How small can Bi⁴⁹⁺ be?

Bi⁴⁹⁺ (selenium-like bismuth) has 34 electrons and a fixed nucleus, with H = Σᵢ(−½∇ᵢ² − 83/rᵢ) + W (continuum, nonrelativistic, atomic units), where W sums 1/rᵢⱼ over 561 pairs. What do bounds on energies prove about ⟨Σrᵢ⟩, ⟨Σrᵢ²⟩ and ⟨Σ1/rᵢ²⟩ in an exact ground state, of energy E?

Bounds are rounded outwards (lower ones down, upper ones up), as are the two percentages that pin ⟨Σ1/rᵢ²⟩. The gap and percentages come from the printed numbers.

The Hartree–Fock determinant [Ar] 3d¹⁰ 4s² 4p⁴ ³P gives E ≤ −18366. So for an observable A and any number t, a lower bound L on H + tA gives, in the ground state, t⟨A⟩ ≥ L − E ≥ L + 18366. Smearing the 34 electrons to Gaussians of width s lowers their repulsion, and their difference from a screening charge (charges q shaped like exp(−r²/a²)) has a positive Coulomb energy. Dropping that square gives Onsager's inequality W ≥ Σᵢu(rᵢ) − D, with u(r) = maxₛ[Σq erf(r/√(a² + s²))/r − 1/(√(2π)s)] and D = ΣΣqq′/√(π(a² + a′²)). That leaves independent electrons, whose lowest levels we add up. At t = 0, (q, a) = (1.6, 0.017), (5.8, 0.049), (17.2, 0.13), (9.4, 0.3) gives D ≤ 3425.19 (the unrounded sum of self-energies near 60.1, 274, 908, 118 and cross terms near 202, 237, 56.5, 810, 202, 558). At a few radii, with one term for each Gaussian and the smeared electron's self-energy last, adding the terms as rounded:

r | best s | u(r) | screened charge 83 − ru
0.01 | 0.012 | 81 + 128 + 148 + 35 − 33 = 359 | 79.4
0.02 | 0.015 | 63 + 122 + 147 + 35 − 27 = 340 | 76.2
0.05 | 0.024 | 31.5 + 93.4 + 140.1 + 34.9 − 16.6 = 283.3 | 68.8
0.1 | 0.038 | 16.0 + 56.7 + 121.0 + 33.8 − 10.5 = 217.0 | 61.3
0.2 | 0.069 | 8.0 + 29.0 + 81.3 + 30.2 − 5.8 = 142.7 | 54.5
0.5 | 0.20 | 3.20 + 11.59 + 34.30 + 17.86 − 1.99 = 64.96 | 50.5
1 | 0.44 | 1.60 + 5.79 + 17.16 + 9.33 − 0.91 = 32.97 | 50.0

Lower bounds on the filled levels of −½∇² − 83/r + u are 1s² −3101.36, 2s² −608.43, 2p⁶ −591.77, 3s² −215.32, 3p⁶ −207.39, 3d¹⁰ −192.51, 4s² −105.81, 4p⁴ −102.22, so E ≥ −15190.78 − 3425.19 ≥ −18616. That gap, 250 or 1.4% of the upper bound's size, gets divided by t, so t can't be small, while a large t distorts the atom.

The virial theorem puts the kinetic energy at T ≤ 18616. Hardy's inequality gives ⟨Σ1/rᵢ²⟩ ≤ 8T ≤ 148928. Filling oscillator shells, 2 × 1.5 + 6 × 2.5 + 12 × 3.5 + 14 × 4.5 = 123, gives ⟨Σrᵢ²⟩ ≥ 123²/2T ≥ 0.40. Filling hydrogenic ones gives ⟨Σ1/rᵢ⟩ ≤ 2√((2/2 + 8/8 + 18/18 + 6/32)T) ≤ 488, so ⟨Σrᵢ⟩ ≥ 34²/488 ≥ 2.36. Adding tA to the one-electron potential, and refitting the screening, gives, around the best t:

A | t | L | ⟨A⟩
Σ1/rᵢ² | −0.015 | −19197 | ≤ 55400
Σ1/rᵢ² | −0.03 | −19869 | ≤ 50100
Σ1/rᵢ² | −0.07 | −22408 | ≤ 57743
Σ1/rᵢ² | 0.02 | −17948 | ≥ 20900
Σ1/rᵢ² | 0.05 | −17111 | ≥ 25100
Σ1/rᵢ² | 0.1 | −16015 | ≥ 23510
Σrᵢ | 200 | −17533 | ≥ 4.16
Σrᵢ | 500 | −16096 | ≥ 4.54
Σrᵢ | 1000 | −13943 | ≥ 4.42
Σrᵢ² | 500 | −17999 | ≥ 0.73
Σrᵢ² | 1000 | −17560 | ≥ 0.80
Σrᵢ² | 2000 | −16798 | ≥ 0.78

With the term 1000r², (q, a) = (1.6, 0.017), (5.6, 0.048), (18, 0.13), (8.9, 0.19) gives D ≤ 3904.92 and, per electron, the lower bounds 1s² −3079.00, 2s² −582.81, 2p⁶ −567.23, 3s² −167.42, 3p⁶ −162.26, 3d¹⁰ −153.91, 4f⁶ −13.38, so H + tA ≥ −13654.78 − 3904.92 ≥ −17560. Hence ⟨Σrᵢ²⟩ ≥ (−17560 + 18366)/1000 ≥ 0.80. Compared with t = 0, this filling has 6 more in 4f, with 2 fewer in 4s and 4 fewer in 4p.

With the term 500r, (q, a) = (1.6, 0.017), (5.7, 0.048), (20.1, 0.13), (6.6, 0.2) gives D ≤ 3961.88 and, per electron, the lower bounds 1s² −3065.74, 2s² −548.96, 2p⁶ −537.16, 3s² −114.26, 3p⁶ −110.63, 3d¹⁰ −105.29, 4f⁶ 43.97, so H + tA ≥ −12133.74 − 3961.88 ≥ −16096. Hence ⟨Σrᵢ⟩ ≥ (−16096 + 18366)/500 ≥ 4.54.

The term −0.03/r² lowers the effective l of s states to √(¼ − 0.06) − ½ = −0.064. Then (q, a) = (1.7, 0.016), (5.9, 0.048), (17.4, 0.13), (9.1, 0.3) gives D ≤ 3519.00 and, per electron, the lower bounds 1s² −3574.51, 2s² −656.58, 2p⁶ −602.99, 3s² −226.15, 3p⁶ −209.53, 3d¹⁰ −192.95, 4s² −109.43, 4p⁴ −102.86, so H + tA ≥ −16349.40 − 3519.00 ≥ −19869. Hence ⟨Σ1/rᵢ²⟩ ≤ (−19869 + 18366)/(−0.03) ≤ 50100.

For comparison, per electron in the determinant's (not canonical) orbitals:

subshell | ⟨1/r²⟩ | ⟨r⟩ | ⟨r²⟩
1s | 13626 | 0.0182 | 0.000444
2s | 1536 | 0.0764 | 0.00685
2p | 513 | 0.0646 | 0.00504
3s | 367 | 0.189 | 0.0404
3p | 122 | 0.179 | 0.0369
3d | 70.9 | 0.156 | 0.0281
4s | 125 | 0.367 | 0.151
4p | 41.6 | 0.363 | 0.149
sum over all 34 | 35993 | 5.77 | 1.53

So ⟨Σ1/rᵢ²⟩, of which 1s supplies 76%, is pinned between 69% and 140% of the determinant's value. The bound on ⟨Σrᵢ⟩ reaches 79% (from T alone, 41%), and that on ⟨Σrᵢ²⟩, of which 4p supplies 39%, reaches 52% (from T alone, 26%). Neither gets an upper bound, since for t < 0 the energy is unbounded below.